Raising a 2-RDM bound without knowing the answer: the valence electrons of VH₂⁺ with its V–H2 and V–H3 bonds stretched to 2.60 Å

VH₂⁺, linear at the metal, with its V–H2 and V–H3 bonds stretched from 1.68 to 2.60 Å. It lies along z. We keep 6 electrons in 8 localized ROHF/def2-SVP orbitals of the triplet, and freeze the other 18. Filled in the mean field: 1 = dyz(V), 2 = σ(H2–V–H3). Half filled: 3 = s(H2) − s(H3), 4 = d(V). Empty: 5 = d′(V), 6 = dxy(V), 7 = dxz(V), 8 = σ*(H2–V–H3).

H = Σ h_pq E_pq + ½ Σ (pq|rs)(E_pq E_rs − δ_qr E_ps), where E_pq = a_p†a_q + b_p†b_q, and a and b annihilate up and down electrons. Our bounds are for this finite model, defined by these rounded integrals, with h_pq = h_qp, (pq|rs) = (qp|rs) = (rs|pq) and all others zero. Repulsion integrals under 4 were replaced by their mean field. All energies are in millihartree.
h11 = −2859, h22 = −1809, h33 = −1685, h44 = −2851, h55 = −2695, h66 = −2780, h77 = −2796, h88 = −1704, h24 = 109, h25 = −143, h28 = 170, h45 = −19, h48 = −32, h58 = 275
(11|11) = 736, (11|22) = 267, (11|33) = 225, (11|44) = 676, (11|55) = 646, (11|66) = 655, (11|77) = 655, (11|88) = 302, (22|22) = 276, (22|33) = 291, (22|44) = 261, (22|55) = 258, (22|66) = 256, (22|77) = 266, (22|88) = 263, (33|33) = 322, (33|44) = 219, (33|55) = 219, (33|66) = 216, (33|77) = 225, (33|88) = 271, (44|44) = 748, (44|55) = 620, (44|66) = 678, (44|77) = 674, (44|88) = 299, (55|55) = 621, (55|66) = 604, (55|77) = 602, (55|88) = 291, (66|66) = 685, (66|77) = 633, (66|88) = 294, (77|77) = 685, (77|88) = 299, (88|88) = 265
(12|12) = 4, (14|14) = 33, (15|15) = 14, (16|16) = 27, (17|17) = 27, (18|18) = 6, (23|23) = 163, (24|24) = 6, (25|25) = 8, (27|27) = 5, (28|28) = 64, (38|38) = 82, (45|45) = 29, (46|46) = 18, (47|47) = 21, (48|48) = 7, (56|56) = 27, (57|57) = 22, (58|58) = 26, (67|67) = 26, (68|68) = 6, (78|78) = 8
(11|24) = −37, (11|25) = 42, (11|28) = −75, (11|45) = 9, (11|48) = 11, (11|58) = −98, (22|25) = 13, (22|28) = 33, (22|48) = 8, (22|58) = −18, (33|25) = 11, (33|28) = 65, (33|48) = 10, (33|58) = −13, (44|24) = −40, (44|25) = 38, (44|28) = −75, (44|45) = 7, (44|48) = 10, (44|58) = −90, (55|24) = −33, (55|25) = 37, (55|28) = −70, (55|45) = 9, (55|48) = 10, (55|58) = −89, (66|24) = −34, (66|25) = 33, (66|28) = −73, (66|45) = 18, (66|48) = 5, (66|58) = −82, (77|24) = −36, (77|25) = 40, (77|28) = −73, (77|45) = −8, (77|48) = 12, (77|58) = −89, (88|24) = −5, (88|25) = 13, (88|28) = 21, (88|48) = 6, (88|58) = −23
(12|14) = −5, (12|18) = −5, (12|67) = 4, (14|67) = −14, (16|47) = 8, (16|57) = 10, (16|78) = −6, (17|46) = 6, (17|56) = −13, (23|34) = 10, (23|35) = 5, (23|38) = 101, (24|28) = 9, (24|48) = −4, (24|58) = 7, (25|45) = −4, (25|58) = −13, (26|68) = −4, (27|78) = −6, (28|48) = 4, (28|58) = 10, (34|38) = 7, (45|48) = −6, (46|56) = −7, (47|57) = 7, (47|78) = −4, (48|58) = −4, (57|78) = −7

We want a good lower bound on the energy E of the lowest triplet, and will compare with a trial state only at the end. The variational 2-RDM (two-electron reduced density matrix) lower bound, or bootstrap, is a semidefinite program. Its unknowns are the one- and two-body moments (expectation values), and it minimizes ⟨H⟩ under conditions that the true state meets. The moments that it finds, the minimizer, need not be those of any state. They can be taken real, and averaged over spin rotations and the changes of orbitals' signs that leave H unchanged. For an open shell, averaging over rotations makes the program smaller but the bound weaker. We start with the sum rules ⟨N⟩ = 6, ⟨E_pq N⟩ = 6⟨E_pq⟩ and ⟨S²⟩ = 2, and with ⟨O†O⟩ ≥ 0 for every O that removes two electrons (the P condition), adds two (Q) or moves one (G). At each step we try further conditions, going on to larger ones, up to a limit, if none gains much. We shortlist them by their results, and from that list keep the cheapest that gains at least half as much as the best.

For orbital 1, say, α1 = a1†a1, β1 = b1†b1, α1′ = 1 − α1, n1 = E11, m1 = 2 − n1, q1 = n1 − 1, S1 is its spin, and z1, s1 and d1 project on zero, single and double occupation. Numbers are computed in floating point unless they are called proved. Proved bounds are rounded outwards. Unproved energies and gains can be off by 1 in their last digit, as we round them so that they add up. Working uses the printed numbers, an expectation value given without working uses the unrounded moments, and a 0 may be a small number rounded.

Step 1. P, Q and G give −9065.556. We show a few of the moments, rounded, in units of 10⁻⁴.
moment | meaning | minimizer
n7 | electrons in dxz(V) | 6694
n6 | electrons in dxy(V) | 6327
n5 | electrons in d′(V) | 5574
m2n5 | holes in σ(H2–V–H3) times electrons in d′(V) | 5562
m2n6 | holes in σ(H2–V–H3) times electrons in dxy(V) | 4685
m2n8 | holes in σ(H2–V–H3) times electrons in σ*(H2–V–H3) | 4120
S3·S4 | spin correlation of orbital 3 and d(V) | −4118
S1·S3 | spin correlation of dyz(V) and orbital 3 | −2263
S3·S7 | spin correlation of orbital 3 and dxz(V) | −2253
E82² | a pair from σ(H2–V–H3) to σ*(H2–V–H3) | −3846
E81E67 | electrons from dyz(V) to σ*(H2–V–H3) and from dxz(V) to dxy(V) | −1777
E61E87 | electrons from dyz(V) to dxy(V) and from dxz(V) to σ*(H2–V–H3) | 1753

Erdahl's T1 condition is ⟨O†O + OO†⟩ ≥ 0 for any sum O of products of three annihilators. The three-body terms cancel. T2 is like T1, but for products of a creator followed by two annihilators. The negative eigenvalues of the whole T1 matrix, over spin orbitals, add up to −5874 in those units, with most weight on products of the orbitals 255 (13%), 257 (12%), 238 (12%) and 228 (7%). Those of T2 add up to −68137, led by 2†26 (3%), 8†28 (3%), 2†23 (3%) and 2†25 (3%).

To find the numbered tests, we scan thousands of simple inequalities at the minimizer, and pick a few that it breaks, favouring short ones with a large estimated gain.

(1) X = m2 − q3 − n8, or 3 less the electrons in σ(H2–V–H3), orbital 3 and σ*(H2–V–H3), takes integer values, so X² ≥ X.
⟨X⟩ = ⟨m2 − q3 − n8⟩ = 5132 − (−140) − 2126 = 3146
⟨X²⟩ = ⟨1 + m2 + n8 + 2 z2 − s3 + 2 d8 − 2 m2q3 − 2 m2n8 + 2 q3n8⟩ = 10000 + 5132 + 2126 + 2(1470) − 8402 + 2(728) − 2(1205) − 2(4120) + 2(−494) = 1614
⟨½X(X − 1)⟩ = ½(1614) − ½(3146) = −766, which is impossible.

(2) While σ*(H2–V–H3) holds one electron, the other orbitals have spin ½ or 3/2, to make 1 in all. Then S8·S = ½(S² + S8² − (S − S8)²) is 1 or −½. So S8·S ≥ −½ s8.
⟨S8·S⟩ = ⟨¾ s8 + S1·S8 + S2·S8 + S3·S8 + S4·S8 + S5·S8 + S6·S8 + S7·S8⟩ = ¾(670) + (−394) + (−19) + (−656) + (−47) + (−218) + (−62) + (−425) = −1318.5
⟨½ s8 + S8·S⟩ = ½(670) + (−1318.5) = −983.5, which is impossible.

(3) The spin of σ*(H2–V–H3) can't pair fully with dyz(V), orbital 3, d′(V) and dxz(V) at once. They have spin j ≤ 2, and its product with a spin ½ is at least −(j + 1)/2. So S8·(S1 + S3 + S5 + S7) ≥ −(3/2) s8.
⟨(3/2) s8 + S1·S8 + S3·S8 + S5·S8 + S7·S8⟩ = (3/2)(670) + (−394) + (−656) + (−218) + (−425) = −688, which is impossible.

T2′ extends T2 by letting each of its two squares add its own single annihilators, on any of the same orbitals, to O. Braces limit O to some orbitals. Three sets in braces give the orbitals for each of O's three factors. Doublet or quartet limits O to that spin. The Brillouin conditions are ⟨[H, E_pq]⟩ = 0, which holds in any eigenstate.
A condition's cost is its number of Lagrange multipliers: one for an equation or inequality, and r(r + 1)/2 for each spin block with r rows, which makes 6304 for P, Q and G. Its least eigenvalue is that of its matrix at the current minimizer, in the moments' units, with a row for each distinct product of operators. Its gain is the rise in the bound when we add it and solve again.
To search for good orbitals for a type of condition, we estimate the gains of many choices, solve with up to three of the most promising, and list the best. Other candidates may just take the orbitals of a numbered test. In all we solve with 12 conditions, and list 9.
condition | cost | least eigenvalue | gain
(1) alone | 1 | – | 4.015
(3) alone | 1 | – | 0.393
(2) alone | 1 | – | 0.922
(2) for every choice of orbitals | 8 | – | 1.501
Brillouin conditions | 28 | – | 0.000
T1 on {2,3}{2,3,8}{3,5,8} | 146 | −378 | 11.639
T2′ on {2,8}†{3}{2,5,8} | 231 | −327 | 1.102
T1 on {2,3,5,7,8} | 875 | −382 | 12.079
quartet T2 on {2,5,8}†{2,4,5,6,8}{3,4,5,6,8} | 1035 | −534 | 1.567
Nothing comes from the Brillouin conditions, since P, Q and G are the same in any orbitals, so that no rotation of the minimizer can lower its energy. We keep T1 on {2,3}{2,3,8}{3,5,8}, and the bound rises to −9053.917.

Step 2. The unit is now 10⁻³. From here on we mostly pick moments that have changed a lot, or that a test below depends on.
moment | meaning | last minimizer | minimizer
n8 | electrons in σ*(H2–V–H3) | 213 | 179
q1 | excess electrons in dyz(V) | −246 | −235
s3 | orbital 3 singly occupied | 840 | 929
S3·S6 | spin correlation of orbital 3 and dxy(V) | −138 | −41
E82 | an electron from σ(H2–V–H3) to σ*(H2–V–H3) | 50 | −13

The negative eigenvalues of T1 add up to −522, led by 256 (13%), 255 (11%), 257 (9%) and 267 (9%). Those of T2 add up to −5905, led by 2†26 (4%), 2†23 (3%), 8†28 (3%) and 2†28 (3%).

(4) The spin of orbital 3 can couple to σ*(H2–V–H3) only while that holds one electron, and S3·S8 is −¾ in a singlet and ¼ in a triplet. So S3·S8 ≥ −¾ s8.
⟨¾ s8 + S3·S8⟩ = ¾(71) + (−85) ≈ −32, which is impossible.

(5) X = q1 + n5, the electrons in dyz(V) and d′(V) less 1, takes integer values, so X² ≥ X.
⟨X⟩ = ⟨q1 + n5⟩ = −235 + 505 = 270
⟨X²⟩ = ⟨1 + n5 − s1 + 2 d5 + 2 q1n5⟩ = 1000 + 505 − 764 + 2(5) + 2(−309) = 133
⟨½X(X − 1)⟩ = ½(133) − ½(270) = −68.5, which is impossible.

(6) W = 2 S3·S8 + S7·S8 vanishes unless σ*(H2–V–H3) has an unpaired electron. If only orbital 3 has one too, W ≥ −3/2, and if only 7 has, W ≥ −¾. If both have, W is ¾ in the quartet and −¾ ± ½√3 in the doublets. So, rounding down, W ≥ −(13/8) s8.
⟨(13/8) s8 + 2 S3·S8 + S7·S8⟩ = (13/8)(71) + 2(−85) + (−46) ≈ −101, which is impossible.

We can ask that a few orbitals have a positive reduced density matrix, with only the electron numbers and spins that the other orbitals can complete. Its higher moments are new unknowns, shared with any other condition on those orbitals. A density matrix has a row for each allowed state. Higher moments are chosen to make the least eigenvalue as large as possible, even where kept conditions share them.
We solve with 24 conditions, and list 12. From a long list like this one we also drop some at random, but never the best of all.
condition | cost | least eigenvalue | gain
(4) alone | 1 | – | 0.482
density matrix of {1,5} | 15 | −8.6 | 0.918
(5) for every choice of orbitals | 28 | – | 1.835
(4) for every choice of orbitals | 56 | – | 0.553
density matrix of {3,7,8} | 104 | −2.0 | 1.052
T2′ on {2,8}†{3}{2,4,8} | 231 | −36 | 1.448
T1 on {2,3,4,5,8} | 875 | −34 | 3.752
T1 on {2,3,5,7,8} | 875 | −19 | 0.440
density matrix of {2,3,5,8} | 879 | −0.85 | 6.654
T1 on {2,3,4,5,7,8} | 2695 | −34 | 4.191
T1 on {2,3,8}{2,3,5,7}{3,4,5,6,7,8} | 3487 | −33 | 4.241
quartet T2 on {2,3,4,8}†{2,4,5,6,7,8}{3,4,5,6,7,8} | 3570 | −45 | 2.349
The last addition has cut the gain of T1 on {2,3,5,7,8} from 12.079 to 0.440. We keep T1 on {2,3,4,5,8}, and the bound rises to −9050.165.

Step 3.
moment | meaning | last minimizer | minimizer
d8 | σ*(H2–V–H3) doubly occupied | 54 | 59
S1·S3 | spin correlation of dyz(V) and orbital 3 | −301 | −338
S3·S4 | spin correlation of orbital 3 and d(V) | −346 | −291
S3·S8 | spin correlation of orbital 3 and σ*(H2–V–H3) | −85 | −90
E23E83 | electrons from orbital 3 to σ(H2–V–H3) and from orbital 3 to σ*(H2–V–H3) | −14 | −28

The negative eigenvalues of T1 add up to −402, led by 267 (22%), 268 (20%), 257 (11%) and 256 (9%). Those of T2 add up to −5400, led by 2†26 (5%), 8†28 (4%), 8†38 (4%) and 2†23 (3%).

(7) The spin of σ*(H2–V–H3) can't pair fully with dyz(V) and orbital 3 at once. They have spin j ≤ 1. So S8·(S1 + S3) ≥ −s8.
⟨s8 + S1·S8 + S3·S8⟩ = 62 + (−16) + (−90) = −44, which is impossible.

(8) W = 3 S3·S8 + S1·S8 vanishes unless σ*(H2–V–H3) has an unpaired electron. If only orbital 3 has one too, W ≥ −9/4, and if only 1 has, W ≥ −¾. If both have, W is 1 in the quartet and −1 ± ½√7 in the doublets. So, rounding down, W ≥ −(19/8) s8.
⟨(19/8) s8 + 3 S3·S8 + S1·S8⟩ = (19/8)(62) + 3(−90) + (−16) ≈ −139, which is impossible.

The stability condition is ⟨[O†, [H, O]]⟩ ≥ 0 for every combination O of the E_pq, which keeps N and S and so can't lower the energy.
We solve with 9 conditions, and list 8.
condition | cost | least eigenvalue | gain
Brillouin conditions | 28 | – | 0.000
density matrix of {1,3,8} | 104 | −1.9 | 0.956
(7) for every choice of orbitals | 168 | – | 0.936
T1 on {2,3,6,7,8} | 875 | −45 | 0.338
density matrix of {2,3,5,8} | 879 | −0.82 | 4.994
quartet T2 on {2,3,4,8}†{2,4,5,6,8}{3,4,5,6,8} | 1830 | −47 | 2.272
stability condition | 2080 | – | 0.000
T2′ on {1,4,5,7}†{2,6,7}{2,4,5,7} | 4944 | −72 | 3.099
We keep the density matrix of {2,3,5,8}, and the bound rises to −9045.171.

Step 4.
moment | meaning | last minimizer | minimizer
m2 | holes in σ(H2–V–H3) | 431 | 346
s4 | d(V) singly occupied | 729 | 742
S3·S5 | spin correlation of orbital 3 and d′(V) | −103 | −227
S3·S6 | spin correlation of orbital 3 and dxy(V) | −60 | 26
E42 | an electron from σ(H2–V–H3) to d(V) | −3 | −2

The negative eigenvalues of T1 add up to −293, led by 268 (32%), 267 (17%), 278 (14%) and 236 (11%). Those of T2 add up to −3565, led by 2†26 (5%), 2†23 (3%), 2†28 (3%) and 4†28 (3%).

(9) This tests the amplitude for moving an electron from σ(H2–V–H3) to d(V) with the T2 operators u = b4†a2b8, v = b2†a2b8, w = b6†a6b8 and x = α5a2, writing (u,v) for ⟨u†v + vu†⟩.
(u,u) = ⟨α2β4′β8 + α2′β4β8′⟩ = ⟨¼ m2 + ¼ n8 + ¼ m2q4 − ¼ m2n8 − ¼ q4n8 + ⅓ S2·S4 − ⅓ S2·S8 − ⅓ S4·S8⟩ = ¼(346) + ¼(228) + ¼(−171) − ¼(337) − ¼(−39) + ⅓(−78) − ⅓(17) − ⅓(5) ≈ −7.1, which is already impossible
(v,v) = ⟨α2β2′β8 + α2′β2β8′⟩ = ⟨½ m2 − z2 − ⅔ S2·S8⟩ = ½(346) − 75 − ⅔(17) ≈ 87
(w,w) = ⟨α6β6′β8 + α6′β6β8′⟩ = ⟨½ n6 − d6 − ⅔ S6·S8⟩ = ½(577) − 2 − ⅔(6) = 282.5
(x,x) = ⟨α2α5 + α2′α5⟩ = ⟨½ n5⟩ = ½(447) = 223.5
(u,v) = ⟨b4†b2α2′ − b4†b2β8⟩ = ⟨½ E42m2 − ⅙ E42n8 + ⅙ E82E48⟩ = ½(41) − ⅙(−12) + ⅙(3) = 23
(u,w) = ⟨−a6†b4†b6a2⟩ = ⟨−⅙ E42n6 − ⅓ E62E46⟩ = −⅙(−9) − ⅓(−7) ≈ 3.8
(u,x) = ⟨−b8†b4α5⟩ = ⟨−⅓ E84n5 − ⅙ E54E85⟩ = −⅓(−77) − ⅙(75) ≈ 13.2
(v,w) = ⟨−a2†b6†b2a6⟩ = ⟨⅔ S2·S6⟩ = ⅔(−169) ≈ −113
(v,x) = ⟨−b8†b2α5⟩ = ⟨−⅓ E82n5 − ⅙ E52E85⟩ = −⅓(3) − ⅙(190) ≈ −33
(w,x) = 0
For O = 6u − 3v − w − x, (O,O) = 36(−7.1) + 9(87) + 282.5 + 223.5 − 36(23) − 12(3.8) − 12(13.2) + 6(−113) + 6(−33) + 2(0) ≈ −875, which is impossible.

(10) X = 2 q4 + n6 + n7 takes integer values, so X² ≥ X.
⟨X⟩ = ⟨2 q4 + n6 + n7⟩ = 2(−256) + 577 + 580 = 645
⟨X²⟩ = ⟨4 + n6 + n7 − 4 s4 + 2 d6 + 2 d7 + 4 q4n6 + 4 q4n7 + 2 n6n7⟩ = 4000 + 577 + 580 − 4(742) + 2(2) + 2(2) + 4(−310) + 4(−297) + 2(353) = 475
⟨½X(X − 1)⟩ = ½(475) − ½(645) = −85, which is impossible.

We solve with 9 conditions, and list 7.
condition | cost | least eigenvalue | gain
(9) alone | 1 | – | 0.216
Brillouin conditions | 28 | – | 0.223
(10) for every choice of orbitals | 168 | – | 0.836
T2 on {2,4,5,6}†{2,6}{5,8} | 664 | −34 | 0.346
T1 on {2,3,4,6,7,8} | 2695 | −24 | 0.327
quartet T2 on {2,3,4,5,8}†{2,4,5,6,8}{3,4,5,6,8} | 2850 | −43 | 0.184
T2 on {1,4,5,6,7}†{1,6,7}{1,4,5,7} | 6085 | −98 | 5.556
The last addition has raised the gain of the Brillouin conditions from 0.000 to 0.223. We keep T2 on {1,4,5,6,7}†{1,6,7}{1,4,5,7}, and the bound rises to −9039.615.

Step 5.
moment | meaning | last minimizer | minimizer
S1·S2 | spin correlation of dyz(V) and σ(H2–V–H3) | −34 | −99
S2·S5 | spin correlation of σ(H2–V–H3) and d′(V) | −65 | −79
S3·S6 | spin correlation of orbital 3 and dxy(V) | 26 | 100
E52 | an electron from σ(H2–V–H3) to d′(V) | 44 | 72
E71E65 | electrons from dyz(V) to dxz(V) and from d′(V) to dxy(V) | 37 | 62

The negative eigenvalues of T1 add up to −402, led by 236 (28%), 267 (16%), 268 (14%) and 346 (12%). Those of T2 add up to −4471, led by 2†26 (4%), 3†26 (2%), 2†28 (2%) and 2†12 (2%).

(11) While σ(H2–V–H3) holds one electron, the other orbitals have spin ½ or 3/2, to make 1 in all. Then S2·S = ½(S² + S2² − (S − S2)²) is 1 or −½. So S2·S ≥ −½ s2.
⟨S2·S⟩ = ⟨¾ s2 + S1·S2 + S2·S3 + S2·S4 + S2·S5 + S2·S6 + S2·S7 + S2·S8⟩ = ¾(210) + (−99) + (−6) + (−80) + (−79) + (−154) + 16 + 17 = −227.5
⟨½ s2 + S2·S⟩ = ½(210) + (−227.5) = −122.5, which is impossible.

Three-positivity is ⟨O†O⟩ ≥ 0 for every O with terms of degree one and three, with the three-body moments as new unknowns.
We solve with 15 conditions, and list 12.
condition | cost | least eigenvalue | gain
(11) alone | 1 | – | 0.199
(10) for every choice of orbitals | 168 | – | 0.000
density matrix of {2,4,5,8} | 879 | −0.91 | 1.745
density matrices of {1,2,5,8} and {2,4,5,8} | 1758 | −0.91 | 2.983
stability condition | 2080 | – | 0.000
three-positivity on {2,4,5,8} | 5732 | −23 | 1.338
T1 on {1,2,3,4,6,7,8} | 6958 | −65 | 0.423
T1 on {2,3,7}{1,2,3,4,6,8}{1,3,5,6,7,8} | 8341 | −68 | 0.568
all of T1 | 15792 | −68 | 0.664
T2 on {1,2,4,5,6,7,8}†{1,2,6}{2,5,6,7,8} | 20223 | −71 | 2.158
three-positivity on {1,2,4,5,8} | 21330 | −44 | 2.693
T2 on {1,4,5,6,7,8}†{1,4,5,7}{1,2,4,5,6,8} | 33381 | −44 | 5.456
We keep the density matrices of {1,2,5,8} and {2,4,5,8}, and the bound rises to −9036.632.

We stop here, at our limit of five steps.

How much is still missing? The bound has risen by 28.924, while the sum of T2's negative eigenvalues, in units of 10⁻³, has gone from −6814 to −2705. But that sum can't see what T2 itself misses, so a small one doesn't mean a small gap. To know, we need an upper bound.
A configuration lists the number of electrons in each orbital. The upper bound comes from a trial state, here the lowest triplet eigenvector, at −9024.791. Its main configurations, with their weights rounded down, are 12110010 72.2%, 11110011 11.4%, 12101010 8.5%, 10110012 3.7%, 11101011 1.5%, 02111100 0.49%. So the gap was 40.765 and is now 11.841, with 71% of it closed.

These five additions cost 9743. Leaving out each addition in turn would lose 0.000, 1.219, 3.905, 4.201 and 2.983. So T1 on {2,3}{2,3,8}{3,5,8} could now be dropped. For comparison, P, Q and G would leave 24.469 with all of T1 at a cost of 15792, or 13.119 with all of T2′ at a cost of 164856.

For the member of the multiplet with Sz = S, which S₊ annihilates, instead of the average over rotations, P, Q and G alone would cost 18200 and leave an energy gap of 31.319.

For the conditions that we kept, the Lagrange multipliers write H as a constant plus terms with nonnegative expectation values (a sum-of-squares certificate, too long to print). Rounding them and the trial state, checking in exact arithmetic and rounding the result outwards proves −9036.633 ≤ E ≤ −9024.790.
Evaluating the certificate in the trial state shows where the remaining gap is, rounded so as to add up: 1.192 in P, 0.039 in Q, 6.389 in G, 0.133 in T1 on {2,3,4,5,8}, 0.804 in the density matrix of {2,3,5,8}, 2.022 in T2 on {1,4,5,6,7}†{1,6,7}{1,4,5,7} and 1.262 in the density matrices of {1,2,5,8} and {2,4,5,8}. The other condition has under 0.001.